Ground-state positivity for seven Pauli strings on four qubits

Each site has a spin ½ with Pauli matrices X, Y, Z, and a string is a product of these. Without a trial state, bound ⟨O⟩ from below in every ground state, for
  (a) H = −Z₁ − X₁X₂ + Z₁Y₂ + Z₁X₃ + X₂Z₄ + Y₃Y₄ + Z₁X₃X₄
    O = −X₂Z₄
  (b) H = 3Z₁ + 4X₁X₂ − 2Z₁Y₂ − Z₁X₃ − 2X₂Z₄ + 3Y₃Y₄ − Z₁X₃X₄
    O = −Y₃Y₄
  (c) H = −Z₁ − 4X₁X₂ + 4Z₁Y₂ − 3Z₁X₃ + 2X₂Z₄ − 4Y₃Y₄ + 3Z₁X₃X₄
    O = X₁X₂
  (d) H = −Z₁ − 4X₁X₂ − Z₁Y₂ + Z₁X₃ + 3X₂Z₄ − Y₃Y₄ − 2Z₁X₃X₄
    O = X₁X₂

Lower bounds are rounded down. Percentages come from the rounded numbers as printed.

(a) No operator A can lower a ground state's energy E₀, so ⟨A†[H, A]⟩ = ⟨A†(H − E₀)A⟩ ≥ 0. Write Re for the Hermitian part. Squares have nonnegative means in any state. Take
  A₁ = 3Z₁Y₂ − iZ₁Z₂Z₄
    [H, A₁] = 2X₂Z₄ + 6iZ₁Z₂Z₄ − 2Z₁Y₂ + 2Z₁Z₂Y₃X₄ − 2Z₂X₃Y₄
    Re(A₁†[H, A₁]) = −12 − 2Z₁Y₂ − 20X₂Z₄ − 2Y₃Y₄ − 2Z₁X₃X₄
  A₂ = 5Z₂ + 2iY₂Z₄ − 2iZ₁X₂ + Z₂Y₃Y₄ + 2Z₁Z₂X₃X₄
    A₂†A₂ = 38 + 20X₂Z₄ + 20Z₁Y₂ + 10Y₃Y₄ + 20Z₁X₃X₄ + 4Z₁Y₂Y₃Y₄ + 8Y₂X₃X₄ − 4Z₁Z₃Z₄
Let W = 10Re(A₁†[H, A₁]) + A₂†A₂, and compare it with O term by term:
operator | coefficient in W | in 180·O
X₂Z₄ | 10·(−20) + 20 = −180 | −180
Z₁Y₂ | 10·(−2) + 20 = 0 | 0
Y₃Y₄ | 10·(−2) + 10 = −10 | 0
Z₁X₃X₄ | 10·(−2) + 20 = 0 | 0
Z₁Y₂Y₃Y₄ | 4 | 0
Y₂X₃X₄ | 8 | 0
Z₁Z₃Z₄ | −4 | 0
1 | 10·(−12) + 38 = −82 | 0
So 180·O = W + 82 + 10Y₃Y₄ − 4Z₁Y₂Y₃Y₄ − 8Y₂X₃X₄ + 4Z₁Z₃Z₄. As ⟨W⟩ ≥ 0 and no string's mean exceeds 1 in size, ⟨O⟩ ≥ (82 − 10 − 4 − 8 − 4)/180 = 14/45 ≥ 0.3111.

Numerically (uncertified) the mean is 0.376, of which the bound proves 83%.

(b) Take
  A₁ = 3X₃ + 2iZ₃Y₄
    [H, A₁] = −4Z₁Y₃Y₄ − 8X₂Z₃X₄ − 18iZ₃Y₄ − 12X₃
    Re(A₁†[H, A₁]) = −72 + 8Z₁X₃ + 16X₂Z₄ − 78Y₃Y₄
  A₂ = 3 − Z₁X₃ − 3X₂Z₄ + iZ₁Z₃Y₄ + 3iX₂Y₃X₄
    A₂†A₂ = 29 − 6Z₁X₃ − 18X₂Z₄ + 16Y₃Y₄
Let W = 15Re(A₁†[H, A₁]) + 13A₂†A₂:
operator | in W | in 962·O
Y₃Y₄ | 15·(−78) + 13·16 = −962 | −962
Z₁X₃ | 15·8 + 13·(−6) = 42 | 0
X₂Z₄ | 15·16 + 13·(−18) = 6 | 0
1 | 15·(−72) + 13·29 = −703 | 0
So 962·O = W + 703 − 42Z₁X₃ − 6X₂Z₄. Thus ⟨O⟩ ≥ (703 − 42 − 6)/962 = 655/962 ≥ 0.6808.

Numerically the mean is 0.908, of which the bound proves 75%.

(c) Take
  A₁ = 2Z₁ − iY₁X₂
    [H, A₁] = 2X₁X₂ + 16iY₁X₂ − 8Z₁ + 6X₁X₂X₃ − 6X₁X₂X₃X₄
    Re(A₁†[H, A₁]) = −32 + 2Z₁ + 40X₁X₂ + 6Z₁X₃ − 6Z₁X₃X₄
  A₂ = 4 − 9X₁X₂ − iY₁X₂ − 3iY₁X₂X₃ + 3iY₁X₂X₃X₄
    A₂†A₂ = 116 − 72X₁X₂ − 18Z₁ − 54Z₁X₃ + 54Z₁X₃X₄ + 6X₃ − 6X₃X₄ − 18X₄
Let W = 9Re(A₁†[H, A₁]) + A₂†A₂:
operator | in W | in 288·O
X₁X₂ | 9·40 − 72 = 288 | 288
Z₁ | 9·2 − 18 = 0 | 0
Z₁X₃ | 9·6 − 54 = 0 | 0
Z₁X₃X₄ | 9·(−6) + 54 = 0 | 0
X₃ | 6 | 0
X₃X₄ | −6 | 0
X₄ | −18 | 0
1 | 9·(−32) + 116 = −172 | 0
So 288·O = W + 172 − 6X₃ + 6X₃X₄ + 18X₄. Thus ⟨O⟩ ≥ (172 − 6 − 6 − 18)/288 = 71/144 ≥ 0.4930.

Numerically the mean is 0.628, of which the bound proves 79%.

(d) Take
  A₁ = 3Z₁ − 2iY₁X₂
    [H, A₁] = 4X₁X₂ + 24iY₁X₂ − 16Z₁ − 4X₁X₂X₃ + 8X₁X₂X₃X₄
    Re(A₁†[H, A₁]) = −96 + 8Z₁ + 104X₁X₂ − 8Z₁X₃ + 16Z₁X₃X₄
  A₂ = 4 − 5X₁X₂ − iY₁X₂ + iY₁X₂X₃ − 2iY₁X₂X₃X₄
    A₂†A₂ = 47 − 40X₁X₂ − 10Z₁ + 10Z₁X₃ − 20Z₁X₃X₄ − 2X₃ + 4X₃X₄ − 4X₄
Let W = 5Re(A₁†[H, A₁]) + 4A₂†A₂:
operator | in W | in 360·O
X₁X₂ | 5·104 + 4·(−40) = 360 | 360
Z₁ | 5·8 + 4·(−10) = 0 | 0
Z₁X₃ | 5·(−8) + 4·10 = 0 | 0
Z₁X₃X₄ | 5·16 + 4·(−20) = 0 | 0
X₃ | 4·(−2) = −8 | 0
X₃X₄ | 4·4 = 16 | 0
X₄ | 4·(−4) = −16 | 0
1 | 5·(−96) + 4·47 = −292 | 0
So 360·O = W + 292 + 8X₃ − 16X₃X₄ + 16X₄. Thus ⟨O⟩ ≥ (292 − 8 − 16 − 16)/360 = 7/10 = 0.7.

Numerically the mean is 0.808, of which the bound proves 87%.